12 + 8 unequal charges on the sphere S² with the Riesz repulsion 1/r²

20 classical particles lie on the unit sphere in ℝ³: 12 of kind A with charge q = 1 and 8 of kind B with charge q = 2. A pair at chord distance r has the energy qq′ times 1/r². Enclose the lowest total energy E₀.

Bounds are rounded outwards (lower ones down, upper ones up). Unless stated otherwise, gaps come from the printed bounds.

With t = x·y = 1 − r²/2, two unit charges have f(t) = 1/(2 − 2t). The zonal polynomials of S² are P₁ = t, P₂ = (3t² − 1)/2, P₃ = (5t³ − 3t)/2, P₄ = (35t⁴ − 30t² + 3)/8, … By the addition theorem, Σ_ij z_i z_j P_k(t_ij) ≥ 0 for any weights z.

First take z = q. Then any h = Σ c_k P_k ≤ f with c₁, c₂, … ≥ 0 gives E₀ ≥ [784c₀ − 44h(1)]/2, as Σq = 28 and Σq² = 44. That is the Delsarte–Yudin problem for M = 196/11 ≈ 17.818 equal particles. If their low multipoles vanished, a particle's partners would have Σ t^j = M⟨t^j⟩ − 1, with the uniform average ⟨t^j⟩, that is −1, 4.9394, −1, 2.5636, −1, 1.5455, … The best h of degree m touches f at the nodes t of their Gauss or Radau rule, with weights w, and proves 22 Σ w f. The table uses the unrounded t and w.
m | t (w) | f(t) | lower bound
1 | −0.059 (16.82) | 0.4719 | 174.6
2 | −1 (4.15), 0.249 (12.66) | 0.2500, 0.6658 | 208.3
3 | −0.611 (8.21), 0.466 (8.61) | 0.3103, 0.9371 | 233.5
4 | −1 (1.78), −0.359 (8.29), 0.556 (6.75) | 0.2500, 0.3678, 1.127 | 244.2
5 | −0.809 (4.2), −0.138 (7.06), 0.608 (5.56) | 0.2763, 0.4392, 1.274 | 249.55
6 | −1 (0.72), −0.704 (4.37), −0.074 (6.44), 0.618 (5.29) | 0.2500, 0.2934, 0.4656, 1.307 | 250.37

A single h touches f at the same t for all pairs, whatever their charges. Instead give pairs of the kinds a and b their own h_ab = c_ab + Σ G_k[a, b] P_k ≤ f. If the matrices G_k are positive semidefinite, each multipole term T_k = ½ Σ_ij q_i q_j G_k[a_i, a_j] P_k(t_ij) is nonnegative, and E is a constant plus Σ_pairs qq′(f − h_ab) + Σ T_k. A certificate of degree 4, checked in interval arithmetic, is
h_AA = 0.8266 + 1.168 P₁ + 0.936 P₂ + 0.601 P₃ + 0.256 P₄
h_AB = 0.8074 + 1.064 P₁ + 0.796 P₂ + 0.455 P₃ + 0.165 P₄
h_BB = 0.7809 + 0.97 P₁ + 0.678 P₂ + 0.346 P₃ + 0.107 P₄
The G_k pass an exact positivity test, with determinants 0.00086, 0.00099, 0.00092, 0.00017. The constant is qq′c_ab for each pair, less ½q² Σ_k G_k[a, a] for each particle:
E₀ ≥ 66 × 0.8266 + 192 × 0.8074 + 112 × 0.7809 − 6 × 2.961 − 16 × 2.101 = 245.6552.

Semidefinite programs give the best certificates. The middle columns are the dual optimum's nearest shell with at least 0.05 partners, as t (partners), and are uncertified.
degree | A around A | A around B | B around B | lower bound | seconds
1 | −0.017 (11) | −0.054 (12) | −0.093 (7) | 174.7 | 0.05
2 | 0.307 (8.83) | 0.256 (8.56) | 0.201 (5.56) | 208.6 | 0.07
4 | 0.64 (4.65) | 0.565 (4.46) | 0.48 (3.18) | 245.81 | 0.1
5 | 0.707 (3.45) | 0.619 (3.78) | 0.514 (2.72) | 252.09 | 0.1
7 | 0.734 (2.03) | 0.64 (4.55) | 0.514 (1.76) | 253.992 | 0.2
12 | 0.726 (1.8) | 0.645 (4.76) | 0.538 (1.28) | 254.223 | 0.4
20 | 0.726 (1.79) | 0.645 (4.77) | 0.538 (1.26) | 254.225 | 0.8

The best of 800 numerical descents (point group C2v) has its nearest pairs in these ranges (up to four in a row).
pairs | t (partners) | energy of all such pairs
A around A | 0.74 to 0.71 (2.17), 0.21 to 0.07 (2.67), −0.13 to −0.17 (2.33), −0.55 to −0.59 (1.67) | 45.98602
A around B | 0.66 to 0.64 (4.25), 0.12 (0.5), 0.04 to −0.01 (3), −0.27 to −0.32 (0.75) | 146.73334
B around B | 0.55 to 0.5 (1.75), −0.01 to −0.04 (2), −0.15 (0.5), −0.48 (1) | 61.63273
So 254.225 ≤ E₀ ≤ 254.353. Relative to the upper bound, the gap is 1.6% with a single h of degree 6, and with matrices 31% at degree 1, 18% at 2, 3.4% at 4, 0.89% at 5, 0.14% at 7, 0.051% at 12 and 0.050% at 20.

From unrounded values, the last gap comes from f − h on BB pairs (28%), f − h on AB pairs (19%), T₆ (13%), T₇ (9%) and other terms, each no larger (31% in all). In the degree-20 certificate, the top eigenvectors of G₁, G₂, …, times the charges, weight a B 1.74, 1.6, 1.41, 1.19, 0.9, 0.5, −0.13 times as much as an A, against the charge ratio 2.